Three biased qubits on a chain with YY coupling, and one mode with anisotropic coupling

With Pauli matrices X, Y, Z and an untruncated oscillator a, in units of a's quantum,
H = 0.5(X₁ + X₂ + X₃) + 0.25(Z₁ + Z₂ + Z₃) + Y₁Y₂ + Y₂Y₃ + a†a + [(0.4(X₁ + X₃) − 0.2i(Y₁ + Y₃) − 0.8X₂ + 0.4iY₂)a† + h.c.].
Bound the ground energy E from below, by sums of squares and by constraints on the ground state's moments.

Bounds are rounded outwards (lower ones down, upper ones up). Gaps and percentages come from the printed numbers, unless stated otherwise.

H is real and commutes with the relabelling (3 → 1, 1 → 3). A Ritz state with up to 16 quanta gives E ≤ −3.559609, which is S ≈ 1.05 below the uncoupled level at −2.506. Dropping the square A†A with A = 0.4(X₁ + X₃) − 0.2i(Y₁ + Y₃) − 0.8X₂ + 0.4iY₂ + a leaves −1.2 + 0.5(X₁ + X₂ + X₃) + 0.09(Z₁ + Z₃) − 0.39Z₂ + 0.64(X₁X₂ + X₂X₃) + 1.16(Y₁Y₂ + Y₂Y₃) − 0.32X₁X₃ − 0.08Y₁Y₃, so E ≥ −4.4736, a gap of 0.87 S.

Any other squares A†A may be dropped too, if what remains acts on the qubits alone. Letting A combine a, a† and qubit operators of the same symmetry gives −3.6788, closing 87% of that gap. Further terms in A, the best pair first, with the runners-up in brackets:
Z₂a and Z₂a†: −3.5796, 98% closed (in their place, the pair with X₁Z₂X₃a would reach about −3.6156 and that with Z₁X₂Z₃a −3.6525).
X₂a and X₂a†: −3.5657, 99% closed (in their place, the pair with iY₂a would reach about −3.5657 and that with X₁X₂X₃a −3.5739).

Pruned and rounded, such a certificate is H = R + Σ Qᵢⱼvᵢ†vⱼ, with Q positive semidefinite and given by its lower triangle:
v = (X₁ + X₃, i(Y₁ + Y₃), X₂, iY₂, Z₂, i(Y₁Z₂ + Z₂Y₃), i(Z₁Y₂ + Y₂Z₃), a, a†, Z₂a, Z₂a†),
Q = [0.166; −0.078, 0.047; −0.319, 0.135, 0.658; −0.006, 0.02, −0.023, 0.052; 0.009, −0.016, 0.008, −0.038, 0.032; −0.021, −0.007, 0.076, −0.057, 0.044, 0.075; 0.102, −0.058, −0.18, −0.054, 0.046, 0.052, 0.137; 0.296, −0.13, −0.596, 0.04, −0.026, −0.104, 0.112, 0.607; 0.104, −0.05, −0.204, −0.027, 0.026, 0.022, 0.112, 0.142, 0.105; −0.101, 0.063, 0.167, 0.063, −0.052, −0.06, −0.136, −0.108, −0.108, 0.144; 0.101, −0.063, −0.166, −0.063, 0.052, 0.06, 0.136, 0.108, 0.108, −0.142, 0.144].
Expanding reproduces H's terms with oscillators, for example:
X₁a: 0.296 + 0.104 = 0.4
iY₁a: 0.13 − 0.05 + 0.06 + 0.06 = 0.2
X₂a: −0.596 − 0.204 + 0.063 − 0.063 = −0.8
iY₂a: −0.167 − 0.166 − 0.04 − 0.027 = −0.4
a†a: 0.607 + 0.105 + 0.144 + 0.144 = 1
a: −0.052 + 0.052 = 0
Z₂a: −0.026 + 0.026 = 0
X₁Z₂a: −0.101 + 0.101 = 0
iY₁Z₂a: −0.063 − 0.063 + 0.104 + 0.022 = 0
Z₁X₂a: −0.136 + 0.136 = 0
What remains is R = −1.841 + 0.5(X₁ + X₃) + 0.202(Z₁ + Z₃) + 0.576X₂ + 0.016Z₂ + 0.534(X₁X₂ + X₂X₃) − 0.018(X₁Z₂ + Z₂X₃) + 0.604(Y₁Y₂ + Y₂Y₃) − 0.092(Z₁X₂ + X₂Z₃) − 0.402(Z₁Z₂ + Z₂Z₃) − 0.332X₁X₃ − 0.244Y₁Y₃ − 0.274Z₁Z₃ + 0.116(Y₁Y₂Z₃ + Z₁Y₂Y₃) + 0.028Y₁Z₂Y₃, whose lowest eigenvalue gives E ≥ −3.782. This short version closes 76% of the first gap.

Allowing every A that is linear in the oscillator is the same as minimizing ⟨H⟩ over moments of degree 2 with all ⟨A†A⟩ ≥ 0, and gives −3.5611. An eigenstate also has ⟨[H, O]⟩ = 0, which that optimum violates. Of the most violated cases, these four gain most, with shares from unrounded bounds:
[H, X₁X₂X₃a] = −0.4(X₁X₂ + X₂X₃) + 0.8X₁X₃ − 0.2(X₁X₂Z₃ + Z₁X₂X₃) + 0.4X₁Z₂X₃ − X₁X₂X₃a + 0.5i(X₁X₂Y₃a + X₁Y₂X₃a + Y₁X₂X₃a) + 0.4(X₁X₂Z₃a² − X₁X₂Z₃a†a + Z₁X₂X₃a² − Z₁X₂X₃a†a) − 0.8(X₁Z₂X₃a² − X₁Z₂X₃a†a) has the mean −0.021. Imposed alone, it closes 7.9% of what is left.
[H, X₁a] = −0.4 − 0.2Z₁ + 0.8X₁X₂ − 0.4iX₁Y₂ − 0.4X₁X₃ + 0.2iX₁Y₃ − X₁a + 0.5iY₁a − 2iZ₁Y₂a + 0.4(Z₁a² − Z₁a†a) has the mean 0.014. Imposed alone, it closes 7.4% of what is left.
[H, X₁X₂a] = 0.8X₁ − 0.4X₂ + 0.4X₁Z₂ − 0.2Z₁X₂ − 0.4X₁X₂X₃ + 0.2iX₁X₂Y₃ − X₁X₂a + 0.5i(X₁Y₂a + Y₁X₂a) − 2iX₁Z₂Y₃a − 0.8(X₁Z₂a² − X₁Z₂a†a) + 0.4(Z₁X₂a² − Z₁X₂a†a) has the mean 0.018. Imposed alone, it closes 7.1% of what is left.
[H, Z₁a] = 0.2X₁ − 0.4iY₁ + 0.8Z₁X₂ − 0.4iZ₁Y₂ − 0.4Z₁X₃ + 0.2iZ₁Y₃ − iY₁a − Z₁a + 2iX₁Y₂a − 0.4(X₁a² − X₁a†a) − 0.8i(Y₁a² + Y₁a†a) has the mean −0.017. Imposed alone, it closes 6.5% of what is left.
A ground state has ⟨O†[H, O]⟩ ≥ 0 as well, since O cannot lower its energy. One case limits the fourth moment:
O = a²: ⟨0.8(X₁a†²a + X₃a†²a) − 0.4i(Y₁a†²a + Y₃a†²a) − 1.6X₂a†²a + 0.8iY₂a†²a + 2a†²a²⟩ ≤ 0.

In the table O runs over the products whose commutator fits the degree, and ⟨Oᵢ†[H, Oⱼ]⟩ is a positive matrix. A row keeps the bound from a subset of its constraints if that came out higher.
constraints | moments | lower bound | gap/S | time
degree 2: squares | 127 | −3.5611 | 0.0014 | 30 ms
and [H, O] | 127 | −3.55977 | 1.5e-4 | 40 ms
and O†[H, O] | 127 | −3.55977* | 1.5e-4 | 0.2 s
degree 4: squares alone | 311 | −3.5611 | 0.0014 | 0.3 s
and O†[H, O] for O = a² | 311 | −3.55986 | 2.4e-4 | 0.2 s
and [H, O] | 311 | −3.559628 | 1.8e-5 | 0.3 s
and O†[H, O] | 311 | −3.559628* | 1.8e-5 | 8 s
*Proved, but the solver was too inaccurate to tell whether these constraints give more.
Squares of degree 4 alone gain nothing, as their quartic terms cannot cancel. The solver's residuals are bounded with the ground state's ‖aᵏψ‖ ≤ 2.4ᵏ, which follows from taking those powers for O. Maximizing ⟨H⟩ under the last row's constraints gives E ≤ −3.523 with no trial state.

With ⟨H⟩ held below the Ritz bound, the sixth row encloses these moments of the equal mixture of ground states:
moment | first row's optimum (uncertified) | proved
⟨X₁⟩ | −0.848 | [−0.8519, −0.8516]
⟨Z₁⟩ | −0.114 | [−0.1121, −0.1119]
⟨X₂⟩ | 0.700 | [0.7071, 0.7076]
⟨Z₂⟩ | −0.012 | [−0.0121, −0.0119]
⟨Y₁Y₂⟩ | −0.436 | [−0.4336, −0.4333]
⟨X₁a⟩ | −1.127 | [−1.1317, −1.1311]
⟨iY₁a⟩ | −0.221 | [−0.2216, −0.2212]
⟨X₂a⟩ | 1.047 | [1.0498, 1.0505]
⟨iY₂a⟩ | 0.296 | [0.2941, 0.2945]